Bosons at fillings 1, 2 and 10 of the lowest Landau level, with Yukawa repulsion

Spinless bosons on the infinite plane are confined to the lowest Landau level, with ν particles per flux quantum. Lengths are in magnetic lengths. The pair potential is v(r) = exp(−0.2r)/r, with transform v̂(k) = 2π/√(k² + 0.04). We bound ε, the least interaction energy per particle less the uniform mean field, in this projected model.

Bounds are rounded outwards: lower ones and their terms down, and upper ones (the trial states' energies) up. Gaps and percentages come from the printed numbers.

The guiding centres Rⱼ have a structure factor s = ⟨|Σⱼ exp(ik·Rⱼ)|²⟩/N ≥ 0, averaged over angles and without the mean density's peak. Write x = k² and [f] = ∫s f exp(−x/2) dx. A particle has on average aₘ = 2ν − 2(−1)ᵐ + [Lₘ] ≥ 0 partners of relative angular momentum m, with Laguerre's Lₘ(x). The statistics make aₘ = 0 for odd m. With U = v̂/(4π), ε = ε₀ + [U]/2, where ε₀ = −½∫U exp(−x/2) dx = −0.5380, rounded down. Since s ≥ 0, any W ≤ U has [W] ≤ [U]. A certificate is a W whose moment the constraints bound from below. Interval arithmetic proves each inequality for all x > 0.

ν = 1.
W = −0.045L₁ + 0.01L₃ + 0.006L₄ + 0.002L₅ = −0.027 − 0.019x + 0.086x²/2 − 0.054x³/6 + 0.016x⁴/24 − 0.002x⁵/120 ≤ U

x | 0.5 | 1 | 2 | 4 | 6.5 | 10 | 14
U | 0.6804 | 0.4903 | 0.3501 | 0.2488 | 0.1955 | 0.1578 | 0.1334
W | −0.0268 | −0.0114 | 0.0451 | 0.1626 | 0.1913 | 0.0830 | 0.0859

So [W] = 0.078 + 0.054ν + 0.006a₄, and ε ≥ −0.5380 + 0.0660 = −0.4720.

ν = 2.
W = −0.034L₁ + 0.006L₃ = −0.028 + 0.016x + 0.018x²/2 − 0.006x³/6 ≤ U

x | 0.5 | 1 | 2 | 4 | 7.4 | 10 | 15
U | 0.6804 | 0.4903 | 0.3501 | 0.2488 | 0.1833 | 0.1578 | 0.1289
W | −0.0179 | −0.0040 | 0.0320 | 0.1160 | 0.1780 | 0.0320 | −1.138

So [W] = 0.056 + 0.056ν, and ε ≥ −0.5380 + 0.0840 = −0.4540.

ν = 10. Use the same certificate.

So [W] = 0.056 + 0.056ν, and ε ≥ −0.5380 + 0.3080 = −0.2300.

From above, a condensate with one vortex in each cell of area 2π has ε = νΣU(G²) exp(−G²/2), over nonzero reciprocal vectors. The triangular lattice's first shells, of six each, have G² = 4π/√3 times 1, 3 and 4, where U = 0.1851, 0.1071 and 0.09275. The table sums all shells, unrounded. Laughlin's 1/p state has aₘ = 0 for m < p, so its energy is at most the largest that the constraints then allow.

State | ν = 1 | ν = 2 | ν = 10
triangular vortex lattice | 0.030 | 0.060 | 0.296
square vortex lattice | 0.036 | 0.071 | 0.355
domains of Laughlin's 1/2 and a vortex lattice | 0.343 (lattice at ν = 5/4) | 0.533 (lattice at ν = 9/4) | –

Optimized lower bounds follow, first from the pair constraints up to a given m, and last with one group of them left out.

Constraints | ν = 1 | ν = 2 | ν = 10 | Time
s ≥ 0 alone | −0.538 | −0.538 | −0.538 | –
m ≤ 1 | −0.538 | −0.538 | −0.538 | 0.1 s
m ≤ 3 | −0.481 | −0.452 | −0.221 | 0.03 s
m ≤ 5 | −0.471 | −0.442 | −0.208 | 0.04 s
m ≤ 7 | −0.471 | −0.442 | −0.208 | 0.09 s
m ≤ 11 | −0.469 | −0.440 | −0.205 | 0.06 s
m ≤ 15 | −0.468 | −0.440 | −0.205 | 0.09 s
m ≤ 19 | −0.468 | −0.440 | −0.205 | 0.1 s
m ≤ 19 without the statistics' zeros | −0.538 | −0.538 | −0.538 | –
m ≤ 19 without aₘ ≥ 0 | −0.479 | −0.450 | −0.214 | –

With gaps relative to |ε₀|:
At ν = 1, −0.468 ≤ ε ≤ 0.030 (93%).
At ν = 2, −0.440 ≤ ε ≤ 0.060 (93%).
At ν = 10, −0.205 ≤ ε ≤ 0.296 (93%).

The first amplitudes at the relaxations' optima are uncertified, and 0 means under 0.0005.

m | 0 | 2 | 4 | 6
pseudopotential Vₘ | 0.717 | 0.185 | 0.108 | 0.0750
ν = 1: aₘ with pair constraints | 0.72 | 7.38 | 0 | 4.36
in the best trial state | 2.32 | 6.13 | 0 | 8.57
ν = 2: aₘ with pair constraints | 3.03 | 13.55 | 0 | 12.36
in the best trial state | 4.64 | 12.26 | 0 | 17.14
ν = 10: aₘ with pair constraints | 21.58 | 62.65 | 0 | 80.25
in the best trial state | 23.19 | 61.31 | 0 | 85.71